Intermediate Hamiltonians for a potential that changes its power

In the continuum in three dimensions, H = −∇² + V(r) (ħ = 1, mass ½), with V(r) = 30√(1 + r⁴). Bound the lowest level E with ℓ = 2 and with ℓ = 3, by splitting off a solvable harmonic Hamiltonian H₀ and projecting the rest on N functions. Errors, in brackets, are relative to the kinetic energy.

Bounds are rounded outwards (lower ones down, upper ones up). Errors come from the printed numbers.

Write H = H₀ + W with W > 0. By Cauchy–Schwarz, W ≥ Σ|i⟩(B⁻¹)ᵢⱼ⟨j| for any N functions, where Bᵢⱼ = ⟨i|1/W|j⟩. Bazley takes H₀'s lowest eigenstates, so the levels are bounded below by those of an N×N matrix, but capped at the first level of H₀ that is left out. Ritz's upper bound uses ⟨i|W|j⟩ in place of B⁻¹. Integrals and eigenvalues are enclosed in interval arithmetic, and errors are measured from the middle of a validated node count's interval. The tables give that matrix's lowest eigenvalue (the lower end of its enclosure), the cap, and the resulting bounds.

For ℓ = 2, 54.8263989 < E < 54.8263990, with a kinetic energy near 15.6, and the next level is between 74.58034 and 74.58035, with a kinetic energy near 26.9. The base potential 7 + 29.16r² leaves W = −7 − 29.16r² + 30√(1 + r⁴). H₀'s levels begin 44.8, 66.4 and 88, and its first two reduced radial functions are r³e^(−27r²/10) and (1 − 54r²/35)r³e^(−27r²/10). In the first, ⟨1/W⟩ ≈ 0.113867, whose inverse 8.78218 replaces ⟨W⟩ ≈ 10.7926. For N = 2, with normalized functions, B ≈ [[0.113867, −0.0669836], [−0.0669836, 0.238534]] and B⁻¹ ≈ [[10.5200, 2.95416], [2.95416, 5.02184]].
N | matrix's lowest | cap | lower | Ritz | lower, next level
1 | 53.58 | 66.4 | 53.5 (8.5%) | 55.60 (5.0%) | 66.4 (30%)
2 | 54.7951 | 88 | 54.795 (0.20%) | 54.8285 (0.013%) | 71.9 (10%)
3 | 54.825993 | 109.6 | 54.82599 (0.0026%) | 54.826456 (0.00037%) | 74.34 (0.89%)
4 | 54.825999 | 131.2 | 54.82599 (0.0026%) | 54.826428 (0.00019%) | 74.5747 (0.021%)
6 | 54.8263587 | 174.4 | 54.826358 (0.00026%) | 54.82639989 (6.0×10⁻⁶%) | 74.58004 (0.0011%)

Lowering the base to 29.16r² − 25 makes W more nearly constant, but lowers the caps. In its lowest state, ⟨1/W⟩ ≈ 0.0235848, whose inverse 42.4002 replaces ⟨W⟩ ≈ 42.7926. For N = 2, with normalized functions, B ≈ [[0.0235847985, −0.00222981327], [−0.00222981327, 0.0252610962]] and B⁻¹ ≈ [[42.757022, 3.7741899], [3.7741899, 39.919714]].
N | matrix's lowest | cap | lower | Ritz | lower, next level
1 | 55.200 | 34.4 | 34.4 (131%) | 55.60 (5.0%) | 34.4 (149%)
2 | 54.826288 | 56 | 54.82628 (0.00076%) | 54.8285 (0.013%) | 56.0 (69%)
3 | 54.8263528 | 77.6 | 54.826352 (0.00030%) | 54.826456 (0.00037%) | 74.5793 (0.0039%)
4 | 54.8263657 | 99.2 | 54.826365 (0.00022%) | 54.826428 (0.00019%) | 74.580270 (0.00028%)
6 | 54.82639682 | 142.4 | 54.8263968 (0.000014%) | 54.82639989 (6.0×10⁻⁶%) | 74.580314 (0.00012%)
The cap sets the lower bound on E at N = 1.
The lowered base gives the better lower bound on E at N = 2, 3, 4 and 6.

For ℓ = 3, 63.6831431 < E < 63.6831432, with a kinetic energy near 20.9, and the next level is between 84.08929 and 84.08930, with a kinetic energy near 32.3. With the base 7 + 29.16r², H₀'s levels begin 55.6, 77.2 and 98.8, and its first two reduced radial functions are r⁴e^(−27r²/10) and (1 − 6r²/5)r⁴e^(−27r²/10). In the first, ⟨1/W⟩ ≈ 0.1496712, whose inverse 6.68131 replaces ⟨W⟩ ≈ 8.70063. For N = 2, with normalized functions, B ≈ [[0.1496712, −0.1009646], [−0.1009646, 0.3377664]] and B⁻¹ ≈ [[8.36883, 2.50160], [2.50160, 3.70840]].
N | matrix's lowest | cap | lower | Ritz | lower, next level
1 | 62.28 | 77.2 | 62.2 (7.1%) | 64.31 (3.0%) | 77.2 (21%)
2 | 63.6071 | 98.8 | 63.607 (0.36%) | 63.6881 (0.024%) | 81.2 (8.9%)
3 | 63.68162 | 120.4 | 63.6816 (0.0074%) | 63.683162 (0.000090%) | 83.71 (1.2%)
4 | 63.683026 | 142 | 63.68302 (0.00059%) | 63.683155 (0.000057%) | 84.074 (0.047%)
6 | 63.6831024 | 185.2 | 63.683102 (0.00020%) | 63.6831443 (5.5×10⁻⁶%) | 84.08915 (0.00045%)

Lowering the base to 29.16r² − 25 makes W more nearly constant, but lowers the caps. In its lowest state, ⟨1/W⟩ ≈ 0.0247767, whose inverse 40.3605 replaces ⟨W⟩ ≈ 40.7006. For N = 2, with normalized functions, B ≈ [[0.0247766839, −0.00219486464], [−0.00219486464, 0.0260517880]] and B⁻¹ ≈ [[40.664017, 3.4259457], [3.4259457, 38.673717]].
N | matrix's lowest | cap | lower | Ritz | lower, next level
1 | 63.961 | 45.2 | 45.2 (88%) | 64.31 (3.0%) | 45.2 (120%)
2 | 63.682713 | 66.8 | 63.68271 (0.0021%) | 63.6881 (0.024%) | 66.8 (54%)
3 | 63.6831213 | 88.4 | 63.683121 (0.00011%) | 63.683162 (0.000090%) | 84.0871 (0.0068%)
4 | 63.6831276 | 110 | 63.683127 (0.000077%) | 63.683155 (0.000057%) | 84.08910 (0.00060%)
The cap sets the lower bound on E at N = 1.
The lowered base gives the better lower bound on E at N = 2, 3 and 4.